Heat-bath dynamics of the antiferromagnetic Ising chain in a field

Each site of an infinite chain has a spin + or −. A configuration's weight has a factor 1/4 for each pair of equal neighbours and 6 for each + spin. At rate 1 each site is redrawn given all the others. Bound the generator's gap Δ in equilibrium.

All bounds are rounded outwards (lower ones down, upper ones up), and net rates are rounded down. The percentage width comes from the printed bounds, as does the percentage after “at least”, which is rounded down.

Minus the generator is H = Σhᵢ, with projectors hᵢ = 1 − (conditional average over site i). In each context, with a dot for that site, the odds of +:− are
3:8 in +·+
6:1 in +·− −·+
96:1 in −·−

Path coupling gives Δ ≥ κ if a one-site difference between two copies always heals faster, by κ, than it spreads. It spreads to a neighbour at the difference of that neighbour's two flip rates. The worst contexts, one for each net rate:
context | healing rate | spreading rates at offsets −1,1 | net
−+·+− | 1 | 90/679, 90/679 | 499/679
++·+− | 1 | 45/77, 90/679 | 0.283
++·++ | 1 | 45/77, 45/77 | −13/77
So it fails.

H² is H plus anticommutators, and only nearby ones can be negative. They obey {hᵢ,hⱼ} ≥ −c(hᵢ + hⱼ), with c the largest canonical correlation below 1 between the two sites, given the rest. The leading cases, one for each nonzero value:
context | joint weights | c²
+··+ | [[9,24], [24,4]] | 540²/(33·28·33·28) = 2025/5929
+··− | [[36,6], [96,1]] | 540²/(42·97·132·7) = 4050/52283
−··− | [[576,96], [96,1]] | 8640²/(672·97·672·97) = 8100/461041
So c ≤ 45/77: H² ≥ (1 − 2c)H has coefficient −13/77 and fails.

The transfer matrix on +, − is [[6,4], [24,1]]/4. From 8x² − 14x − 45 = 0 its top eigenvalue is (7 + √409)/8, with left vector (1, 0.3172) and right (1, 1.903). Unrounded, these give P(++) = 0.2749, P(+−) = 0.3487, P(−+) = 0.3487, P(−−) = 0.0277.

Upper bounds. A test function Σₓe^(ikx)uₓ gives Δ ≤ f/S, its Dirichlet form over its variance, per site. Below, [w] is 1 where the string w occurs and 0 elsewhere. For u = spin at k = π, f sums probability × rate × |change|² over one direction of each move that contributes: +(−→+)+ 0.323 × 3/11 × 4; +(−→+)− 0.0256 × 6/7 × 4; −(−→+)+ 0.0256 × 6/7 × 4; −(−→+)− 0.00203 × 96/97 × 4. S is the Fourier sum of the covariances at all distances, and both come from unrounded values. The best few distinct bounds from each length of string, with k the best multiple of π/2 or π/3 for each u:
u | mean | covariance at distance 0, 1, … | k | S | f | Δ ≤
spin | 0.247 | 0.939, −0.456, 0.222 | π | 2.71 | 0.536 | 0.198
[++] | 0.275 | 0.199, 0.0456, −0.0222 | 2π/3 | 0.1976 | 0.1320 | 0.669
[+−] | 0.349 | 0.227, −0.122, 0.0591 | π | 0.700 | 0.178 | 0.255
[+−+] | 0.323 | 0.219, −0.104, 0.0630 | π | 0.673 | 0.136 | 0.203
[−+−] | 0.195 | 0.157, −0.0380, 0.0630 | π | 0.478 | 0.180 | 0.377
[+−+−] | 0.181 | 0.148, −0.0326, 0.0610, −0.0326 | π | 0.4622 | 0.1854 | 0.402
Optimizing u on 2, 3, 4, 7, 9 sites (2, 4, 8, 64, 256 parameters, 0.7 s) gives Δ ≤ 0.1977, 0.18986, 0.189708, 0.189694, 0.189694 at k = π.

Lower bounds. Let εₘ be the least nonzero level of m consecutive terms with the worst fixed boundary. Terms more than 1 apart commute, so their products are ≥ 0, and ‖h‖ ≤ 1. Squaring the block and adding its translates, as Knabe did, then gives Δ ≥ (mεₘ − 1)/(m − 1). Gosset and Mozgunov's weights j(m + 1 − j) on the terms give (75/77)(ε₈ − 1/15) at m = 8. A semidefinite program also finds a γ for which H² − γH splits into positive m-term pieces and positive distant products, so Δ ≥ γ.
m | largest matrix | εₘ ≥ | that boundary | Knabe | Gosset–Mozgunov | unknowns in the program | γ | seconds
2 | 4 | 32/77 | +…+ | none | none | 4 | 0.0644 | 0.02
3 | 8 | 0.3399 | +…+ | 0.00985 | 0.0554 | 24 | 0.171 | 0.03
4 | 16 | 0.2890 | +…+ | 0.052 | 0.105 | 112 | 0.18883 | 0.05
5 | 32 | 0.2640 | +…+ | 2/25 | 0.1325 | 480 | 0.18947 | 0.2
6 | 64 | 0.2454 | +…+ | 0.0944 | 0.143 | 1984 | 0.189607 | 3
7 | 128 | 0.2339 | +…+ | 0.106 | 0.150 | 8064 | 0.189666 | 69
8 | 256 | 0.2252 | +…+ | 0.114 | 0.154 | – | not run | 0.1

So 0.189666 ≤ Δ ≤ 0.189694, a width of 0.015% of the upper bound. The level ε₈ exceeds Δ by at least 18%.